How a potential on O1 polarizes the rest of 1,2-oxaborine

1,2-Oxaborine, C₄H₅BO, is the planar ring O–BH–CH–CH–CH–CH, numbered 1 to 6 in that order. The ring atoms lie on a circle in the yz plane, with z pointing from its centre to O1 and numbers increasing from +z towards +y, and outside bonds are radial. It has O1–B2 = 1.39, B2–C3 = 1.53, C3–C4 = 1.38, C4–C5 = 1.43, C5–C6 = 1.37, C6–O1 = 1.33, B–H = 1.19 and C–H = 1.09 Å. Ĥ is the Coulomb Hamiltonian of 6 π electrons (36 more are frozen) in 6 orbitals: π₁² π₂² π₃² of Hartree–Fock (RHF) in cc-pVDZ, and the 3 virtual π combinations closest to the STO-3G space. Its rounded integrals define a finite-basis problem, not the continuum one. Energies are in Eh, with totals counted from E(RHF) = −253.974 Eh. The Fock levels are π₁ −0.606 (66% on O1), π₂ −0.424 (36% on C4), π₃ −0.318 (32% on C3), π₄ 0.184 (30% on C4), π₅ 0.263 (41% on B2) and π₆ 0.430 (25% on C3). Percentages are uncertified weights of orbitals on atoms and, below, of vectors in excitations i → a of the RHF determinant (only the largest are listed).

ψ is the lowest of 175 ¹A′ states (in Cs), with energy E₀. Let O_b be the number of π electrons on atom b, in Löwdin-orthogonalized projections of the valence STO-3G functions. Adding −εO_a to Ĥ, where a is O1, changes ⟨O_b⟩ by εR_b to first order. Bound R_b, first when b is C6. Bounds are rounded outwards. Widths are taken from the printed bounds; other table entries, intermediate steps and diagnostics use unrounded values.

As an exception, the self-response's ratio to the uncoupled one comes from the printed numbers. Its range is rounded outwards.

R_b = 2⟨f|K⁻¹|g⟩, where K = Ĥ − E₀, and f and g are the parts of O_aψ and O_bψ orthogonal to ψ. An untimed diagonalization, then verified, supplies ψ and the gap in K ⪰ Δ for each symmetry in which f has a part:
symmetry | states | lowest state | Δ | f consists of | ‖f‖ | ‖g‖ | ⟨f, g⟩
¹A′ | 174 | 59% π₃ → π₄ | 0.277 | 49% π₁ → π₄ and 23% π₁ → π₆ | 0.5123 | 0.5966 | −0.0893

For any x and y, with residuals r = f − Kx and s = g − Ky, J = ⟨f, y⟩ + ⟨x, s⟩ is off by ⟨r|K⁻¹|s⟩. As ‖2K⁻¹ − 1/Δ‖ ≤ 1/Δ, R_b lies in 2J + (⟨r, s⟩ ± ‖r‖‖s‖)/Δ (Barnsley–Robinson). With x = y = 0 this is (−0.08928 ± 0.5123×0.5966)/0.277 ≈ [−1.43, 0.79]. Taking x = f/ω, with f's mean excitation energy ω = 0.542, and y likewise, gives −0.2637 + (−0.007233 ± 0.1454×0.1597)/0.277 ≈ [−0.38, −0.20]. Later rows make J stationary in larger spaces: the span of O_cψ over all atoms c, or excitations of the determinant. Widths are relative to the uncertified R_b = −0.267.
x and y | dimension | ms | 2J | centre shift | ± | R_b | relative width | R_a
x = y = 0 | 0 | 0.7 | 0 | −0.322 | 1.103 | [−1.43, 0.79] | 831% | [0.00, 1.90]
x ∝ f, y ∝ g | 1 | 0.7 | −0.264 | −0.026 | 0.084 | [−0.38, −0.20] | 67% | [0.96, 1.13]
span of all O_cψ | 5 | 1 | −0.26 | −0.02 | 0.075 | [−0.36, −0.20] | 60% | [0.97, 1.13]
singles | 9 | 0.9 | −0.252 | −0.062 | 0.414 | [−0.73, 0.11] | 315% | [0.78, 1.73]
up to doubles | 54 | 0.9 | −0.265 | −0.022 | 0.24 | [−0.53, −0.04] | 184% | [0.92, 1.43]
up to triples | 119 | 1 | −0.2677 | 0.0003 | 0.0207 | [−0.288, −0.246] | 16% | [1.029, 1.110]
up to quadruples | 164 | 1 | −0.26747 | 0.00045 | 0.00351 | [−0.2706, −0.2635] | 2.7% | [1.038, 1.054]
up to quintuples | 173 | 2 | −0.267336 | 0.0000199 | 0.0000199 | [−0.267336, −0.267296] | 0.015% | [1.04075, 1.04176]

The 5 vectors made from the correlated ψ give an interval 3.1 times narrower than the 54 excitations of the determinant.

For all atoms, beside the uncertified sum over uncoupled RHF orbitals:
b | bonds from O1 | ⟨f, g⟩ | uncoupled | x ∝ f, y ∝ g | span of all O_cψ | up to quintuples | first of all the trial spaces to fix the sign
O1 | 0 | 0.2625 | 0.697 | [0.96, 1.13] | [0.97, 1.13] | [1.04075, 1.04176] | x ∝ f, y ∝ g
B2 | 1 | −0.1595 | −0.377 | [−0.80, −0.60] | [−0.80, −0.61] | [−0.70478, −0.70386] | x ∝ f, y ∝ g
C6 | 1 | −0.0893 | −0.153 | [−0.38, −0.20] | [−0.36, −0.20] | [−0.267336, −0.267296] | x ∝ f, y ∝ g
C3 | 2 | 0.0046 | −0.005 | [−0.04, 0.12] | [−0.03, 0.11] | [0.036177, 0.036245] | up to triples
C5 | 2 | −0.0061 | −0.084 | [−0.07, 0.08] | [−0.06, 0.07] | [−0.000286, −0.000225] | up to quintuples
C4 | 3 | −0.0122 | −0.078 | [−0.19, −0.03] | [−0.18, −0.03] | [−0.10564, −0.10550] | x ∝ f, y ∝ g

Alternation of the sign with the number of bonds provably fails at C5. The uncoupled estimate has the wrong sign at C3. By the best bounds on R_a, the self-response is 1.49 to 1.50 times the uncoupled one.